Weighted cluster bounds for the Hubbard model on the hexagonal close-packed lattice at n = 7/4

Spin-½ electrons move on an infinite three-dimensional lattice with sites A and B in each cell. Each cell's bonds, with the far end's cell offset in brackets, are of two types:
  α: A–B, B–A(1,0,0), B–A(0,1,0), B–A(0,0,1), B–A(1,0,1), B–A(0,1,1)
  β: A–A(1,0,0), B–B(1,0,0), A–A(0,1,0), B–B(0,1,0), A–A(1,−1,0), B–B(1,−1,0)
Each site has twelve bonds.

  H = −Σ_bonds t T_ij + Σ_sites U d_i,

with T_ij = Σ_σ (c†_iσ c_jσ + h.c.), n_i = n_i↑ + n_i↓ and d_i = n_i↑ n_i↓. Here t = 1 and U = 4. There are n = 7/4 electrons per site, or 7/2 per cell, and e is the ground-state energy per site. How well do clusters of 2 to 8 sites, and stars, bound e from below?

Bounds are rounded outwards (lower ones down, upper ones up), and levels are rounded down unless marked “about”; a tiny safety margin can shift even round values. Unless stated otherwise, gaps and percentages come from the printed numbers.

Single bonds. Sharing each site's terms equally among its bonds writes H − μ Σ n_i, with μ = 16, as a sum of two-site operators h.
  α, 6 per cell: h = −T_12 + (1/3)(d_1 + d_2) − (4/3)(n_1 + n_2). Its covalent and even ionic singlets form [[−8/3, −2], [−2, −7/3]]. With N = 0 to 4 electrons the lowest levels are 0, −7/3, −2.5 − (1/6)√145 ≥ −4.5070, −14/3 and −14/3.
  β, 6 per cell: the same h as α.
A cell has ⟨Σ n_i⟩ = 3.5, so e ≥ [6 × (−4.6667) + 6 × (−4.6667) + 16 × 3.5]/2 = −0.0002.

Stars. Give each site its own terms, with μ = 7.5, and half of each of its bonds. Its neighbours then enter through a single orbital 2, with hopping ½√(Σt²).
  Σt² = 12 × 1², so h = −√3 T_12 + 4 d_1 − 7.5 n_1, with lowest levels 0, −3.75 − 0.25√273 ≥ −7.8807, −12.3688, −9.25 − 0.25√97 ≥ −11.7123 and −11 for N = 0 to 4.
So e ≥ [2 × (−12.3688) + 7.5 × 3.5]/2 = 0.7562.

Upper bounds come from trial states. Uncorrelated sites, filled at random so as to minimize just the on-site terms, have energy 3. A Hartree–Fock state with no appreciable local spins and about equal densities on all sites gives e ≤ 2.1290. Separate rods holding 13/24 of the bonds, in matrix-product states of bond dimension 50, give e ≤ 2.3816. A gap is the distance from a lower bound to 2.1290, relative to the energy 3 − 2.1290 = 0.8710 gained over the uncorrelated sites.

Anderson's clusters. Averaging a ground state over the lattice's symmetries keeps its energy and gives equivalent terms equal means. All sites are equivalent. So if a cluster operator h has the same total coefficient, for each type of term, as one cell of H − μ Σ n_i, then 2e − 3.5μ = ⟨h⟩, which is at least the lowest level λ of h over all sectors of particle number and Sᶻ. Each bound has its own best μ, and a cluster's means refer to a mixture of the lowest states of h with the right density. The table gives the lower bound on e when each total is shared equally, and when the shares are optimized. Sites are named by position, so B100 is site B of cell (1,0,0).
row | sites | shape | bonds | largest sector | equal weights | optimized | gap | seconds
(a) | A000 B000 A010 | triangle | 2α 1β | 9 | 0.7499 | 1.3124 | 94% | <0.1
(b) | A000 B000 A010 A100 | complete graph | 3α 3β | 36 | 1.9999 | 1.9999 | 15% | <0.1
(c) | B000 A001 B001 A011 A101 | seven triangles | 6α 3β | 100 | 1.7499 | 1.9999 | 15% | 0.1
(d) | B000 A010 B010 A100 B100 A110 | eight triangles | 6α 6β | 400 | 1.4999 | 1.4999 | 72% | 0.2
(e) | A011 B100 A101 B101 A111 A201 | eight triangles | 6α 5β | 400 | 1.4486 | 1.9999 | 15% | 0.3
(f) | A000 B000 A010 B010 A100 B100 A110 | eleven triangles | 7α 8β | 1225 | 1.5915 | 1.9999 | 15% | 1
(g) | A021 B110 A111 B111 A121 A201 A211 | nine triangles | 6α 7β | 1225 | 1.2017 | 1.9999 | 15% | 1
(h) | A000 B000 A010 B010 A100 B100 A110 B110 | 14 triangles | 8α 10β | 4900 | 1.6428 | 1.9999 | 15% | 5
(i) | A010 B010 A020 A100 B100 A110 B110 A200 | 13 triangles | 7α 10β | 4900 | 1.5981 | 1.9999 | 15% | 10
With equal weights (c), (d), (e), (f), (g), (h) and (i) each lose to some smaller cluster. At equal size, optimized (e) beats (d) despite having fewer bonds.

Number the sites as listed, from 1. Row (a) has bonds α 12 23, β 13. Its optimized weights, at μ = 10.75, round to
  h = −6(T_12 + T_23)/2 − 6 T_13 + 3.83(d_1 + d_3)/2 + 4.17 d_2 − 15.83(n_1 + n_3)/2 − 5.67 n_2.
With 0, 1, 2, … electrons the lowest levels are about 0.00, −15.71, −30.67, −33.98, −35.000, −35.000, −35.000. The proved minimum gives e ≥ [−35.0001 + 10.75 × 3.5]/2 ≥ 1.3124.

Row (c) has bonds α 12 14 15 23 34 35, β 24 25 45. In its certificate, at μ = 8, h is the sum over rows of the coefficient times the average of the operators.
operators | equal share | mean at equal shares (uncertified) | optimized coefficient, rounded
d_i, total 8:
  d_1, d_3 | 2/5 | 1.00 | 3.8
  d_2, d_4, d_5 | 3/5 | 0.58 | 4.2
n_i, total −16:
  n_1, n_3 | 2/5 | 2.00 | −5.8
  n_2, n_4, n_5 | 3/5 | 1.58 | −10.2
The terms that leave no choice add −6(T_12 + T_14 + T_15 + T_23 + T_34 + T_35)/6 − 6(T_24 + T_25 + T_45)/3.
The levels are about 0.00, −8.48, −16.63, −19.40, −21.49, −22.49, −23.45, −24.000, −24.000, −24.000, −24.000. The proved minimum gives e ≥ [−24.0001 + 8 × 3.5]/2 ≥ 1.9999. Equal weights let ⟨n_1⟩ exceed ⟨n_2⟩ by 0.42, and the optimum brings both to about 1.75.

Reweighting (c) gains 0.2500, or 66% of its gap at equal weights. By the unrounded bounds of separate runs, reweighting only d_i gives over 99% of that gain and only n_i gives over 99%.

The gap 0.1291 of (c) splits among the terms of H by the difference of their uncertified means:
term | coefficient per site | mean in the bound | in the best trial state | part of the gap
T_ij on α bonds | −3 | 0.1667 | 0.1554 | 0.034
T_ij on β bonds | −3 | 0.1667 | 0.1558 | 0.033
d_i | 4 | 0.7500 | 0.7656 | 0.062

Result: 1.9999 ≤ e ≤ 2.1290, a gap of 15%. The lower bound comes from row (c), as worked above.